The dipole moment μ_z of nitromethane from density matrices under an energy cap

Nitromethane, CH₃NO₂, has the SMILES C[N+](=O)[O-], whose order numbers its heavy atoms. The conformer taken has these (x, y, z) in Å: C1 (0, −0.01, 0.66), N2 (0, −0.01, −0.84), O3 (−1.09, 0, −1.40), O4 (1.09, 0.01, −1.40), H on C1 (0, 1.04, 0.97), H on C1 (−0.91, −0.51, 1.00), H on C1 (0.91, −0.51, 1.00). Ĥ is the Coulomb Hamiltonian of 8 electrons (24 more are frozen) in 8 orbitals: 13a² 14a² 15a² 16a² of Hartree–Fock (RHF) in cc-pVDZ, and the lowest 4 of the 7 virtual combinations closest to the STO-3G space. Its rounded integrals define a finite-basis problem, not the continuum one. Energies are in mEh, with totals counted from E(RHF) = −243.679 Eh. The Fock levels are 13a −599 (40% on C1), 14a −488 (49% on O3), 15a −487 (41% on O4), 16a −446, 17a 146 (46% on N2), 18a 440 (58% on C1), 19a 561 (49% on H) and 20a 584 (52% on H). Percentages are uncertified weights of orbitals on atoms (all H together) and, below, of vectors in excitations i → a of the RHF determinant (only the largest are listed).

ψ is the lowest of 1764 ¹A states (in C₁), and A is the dipole moment μ_z, Σqz over all charges q, about the centre of nuclear charge (in D). Operators are projected on these states. Enclose ⟨A⟩ in ψ by semidefinite programs over the 1108 elements of the one- and two-electron density matrices, given the electron number N, the spin S and an upper bound U on the energy. Bounds are rounded outwards. Widths are taken from the printed bounds; other table entries, intermediate steps and diagnostics use unrounded values.

The one-electron matrix of A has the rounded eigenvalues −7.54, −6.13, −4.79, −4.05, 2.4, 2.66, 2.76, 3.39, and the frozen electrons add −2.35. Filling the unrounded ones from either end with 4 pairs gives A₋ = −47.4 ≤ A ≤ A₊ = 20.1. Shell by shell, RHF gives −2.350 (frozen electrons) − 2×4.895 (13a) + 2×2.739 (14a) + 2×2.038 (15a) + 2×3.389 (16a) ≈ 4.19. Every state has ⟨O†O⟩ ≥ 0 for O ~ aa (D), a†a† (Q) and a†a (G), and ⟨O†O + OO†⟩ ≥ 0 for aaa (T1). For O ~ a†a that keep its spin and spatial symmetry, the eigenstate ψ also obeys 28 Brillouin equations ⟨[Ĥ, O]⟩ = 0 (B) and, being the lowest, stability, ⟨[O†, [Ĥ, O]]⟩ ≥ 0 (St). So ⟨A⟩ lies between the extremes of A over all density matrices that pass these tests and have ⟨Ĥ⟩ ≤ U; no gap is needed. With U = −42.83, from full CI, verified dual solutions give these intervals, whose widths are in units of 0.361, the distance from RHF's 4.194 to the uncertified true 3.833:
conditions | largest block | seconds | energy ≥ | ⟨A⟩ | width
D and occupations ≤ 2 | 36 | 1.7 | −3067 | [−18.2, 20.1] | 110
DQ | 36 | 2.1 | −87 | [0.0, 5.5] | 15
DQG | 64 | 3.7 | −46.0 | [3.2, 4.4] | 3.3
DQG + B | 64 | 3.8 | −46.0 | [3.60, 3.97] | 1.0
DQG + T1 | 168 | 12 | −44.4 | [3.44, 4.19] | 2.1
DQG + T1 + B | 168 | 11 | −44.4 | [3.68, 3.94] | 0.72

B removes 69% of the DQG width. It cannot raise the energy bound, since the relaxed set is closed under orbital rotations. T1 takes the distance from that bound to U from 3.17 to 1.57, for which a square-root law predicts a width of 1.2×√(1.57/3.17) ≈ 0.84; it is 0.75. Keeping occupations between 0 and 2, DQG + B gives [3.54, 4.04] without D, [3.48, 4.15] without Q and [0.5, 4.4] without G.

On states of this N and S, with the squares O†O sorted by O's spin, the DQG certificates read, with rounded multipliers, A − 3.2 ⪰ 0.0877(U − Ĥ) + squares, whose mean in ψ includes 61% from singlet G, 20% from triplet G and 7.6% from singlet Q; and 4.4 − A ⪰ 0.0851(U − Ĥ) + squares, whose mean in ψ includes 48% from singlet G, 28% from triplet G and 8.5% from singlet Q. DQG's extreme one-electron density matrices (uncertified) differ most in:
element | of A | at the minimum | in ψ | at the maximum
15a–18a | 1.94 | −0.089 | −0.011 | 0.046
13a–17a | 1.65 | −0.094 | −0.050 | 0.022
13a–20a | 0.79 | −0.025 | 0.001 | 0.024
14a–19a | 0.39 | −0.026 | −0.008 | 0.002
The minimum has |⟨[Ĥ, O]⟩| = 98 for the rotation of 15a into 18a, and a violated doublet T1 condition, led by a(16a) a(16a) a(20a). The maximum has |⟨[Ĥ, O]⟩| = 84 for the rotation of 15a into 18a, and a violated doublet T1 condition, led by a(16a) a(16a) a(20a).

Looser caps give these intervals, beside the extremes over genuine states under the same cap:
cap U | all ¹A states (uncertified) | DQG | DQG + B | DQG + B + St
none | – | [−47.4, 20.1] | [−47.0, 14.3] | [−21.5, 9.3]
0 (RHF) | [1.7, 5.9] | [1.6, 6.0] | [2.8, 4.6] | [2.8, 4.6]
−42.0 (CISD) | [3.56, 4.10] | [3.1, 4.4] | [3.57, 3.99] | [3.57, 3.99]
−42.83 (full CI) | [3.815, 3.851] | [3.2, 4.4] | [3.60, 3.97] | [3.60, 3.97]

Under the RHF and CISD caps, DQG + B gives a narrower interval than perfect knowledge of which density matrices belong to states would. With no cap, B and St leave 46% of DQG's interval, and B alone 91%. The RHF value, 4.194, is first excluded by DQG + B, and DQG + T1 + B proves that correlation in this space lowers ⟨A⟩ by 0.25 to 0.52 D. ⟨A⟩ is positive, as DQG is the first to prove.